Is there a bond in the 4fπ state of BLi⁷⁺?

An electron in ℝ³ has H = −½Δ − 5/r_A − 3/r_B in atomic units, with A and B fixed R apart. In ξ = (r_A+r_B)/R and η = (r_B−r_A)/R, the level that becomes 4f in the united atom, 4fπ, has axial angular momentum m = 1, no node in ξ and 2 nodes in η. With its energy E(R), does W = E + 15/R have a well, or dip under its limit at infinite R?

Bounds are rounded outwards (lower ones down, upper ones up), with distances after "good to" rounded up. The percentage and the limit on t come from the printed numbers, and are rounded down.

2pπ, 3dπ and 4fπ never cross, so at large R they end at −25/8 (n = 2 on A), −25/18 (n = 3 on A) and −9/8 (n = 2 on B), 4fπ with parabolic numbers n₁ = 0, n₂ = 0. There W ≈ −9/8 + 10/R + 10/(3R³) (uncertified), which repels at long range through the charges 5 and 2 of the fragments.

With E = −2p²/R², 2r_Ar_B(H−E) is the sum of X = −∂(ξ²−1)∂ + 1/(ξ²−1) + p²(ξ²−1) − 8Rξ on ξ > 1 and Y = −∂(1−η²)∂ + 1/(1−η²) + p²(1−η²) − 2Rη on |η| < 1. X's lowest eigenvalue α and Y's third β grow with p and cancel at the level, so 4fπ lies above a trial energy exactly when α + β > 0 there. On Laguerre and Legendre series, X and Y are diagonal plus a sum of squares. Dropping the squares beyond a cut gives exact floors under α and β, and zeroing the coefficients beyond it gives ceilings. At R = 51.2, cuts at N Laguerre and L Legendre terms give:
N | L | W ≥ | W ≤ | above −9/8?
2 | 12 | −4.154 | −0.687 | undecided
2 | 14 | −2.563 | −0.838 | undecided
2 | 16 | −1.509 | −0.913 | undecided
2 | 18 | −0.955 | −0.925 | yes
2 | 20 | −0.934 | −0.928 | yes
2 | 23 | −0.930 | −0.929 | yes

By the virial theorem the product RE falls as R grows, with slope −⟨−½Δ⟩. So a floor under E at R keeps W ≥ −9/8 inwards as far as (RE + 15)/(−9/8). From R = 60:
E(60) ≥ −1.21, so RW ≥ 60×(−1.21) + 15 = −57.6, good to 51.2.
E(51.2) ≥ −1.23, so RW ≥ 51.2×(−1.23) + 15 = −47.976, good to 42.7.
E(42.7) ≥ −1.25, so RW ≥ 42.7×(−1.25) + 15 = −38.375, good to 34.2.
E(34.2) ≥ −1.28, so RW ≥ 34.2×(−1.28) + 15 = −28.776, good to 25.6.
E(25.6) ≥ −1.33, so RW ≥ 25.6×(−1.33) + 15 = −19.048, good to 17.
E(17) ≥ −1.42, so RW ≥ 17×(−1.42) + 15 = −9.14, good to 8.2.
E(8.2) ≥ −1.74, so RW ≥ 8.2×(−1.74) + 15 = 0.732, which isn't negative.
These 7 steps (50 ms) prove W ≥ −9/8 for all R ≤ 60. They exclude neither a well above −9/8 nor one beyond 60. The 10/R alone would allow steps of 10/(9/8) ≈ 8.89; the first is 8.8, and the shortest but the last 8.5.

At R = 51.2, E ≤ −1.2226 lies at least 0.0976 under −9/8, which is at least 33.3% of the repulsion 15/51.2. Multiplying both charges by t and dividing R by t multiplies E by t² and the repulsion by t³, so 4fπ would dip under its limit for t < 0.333.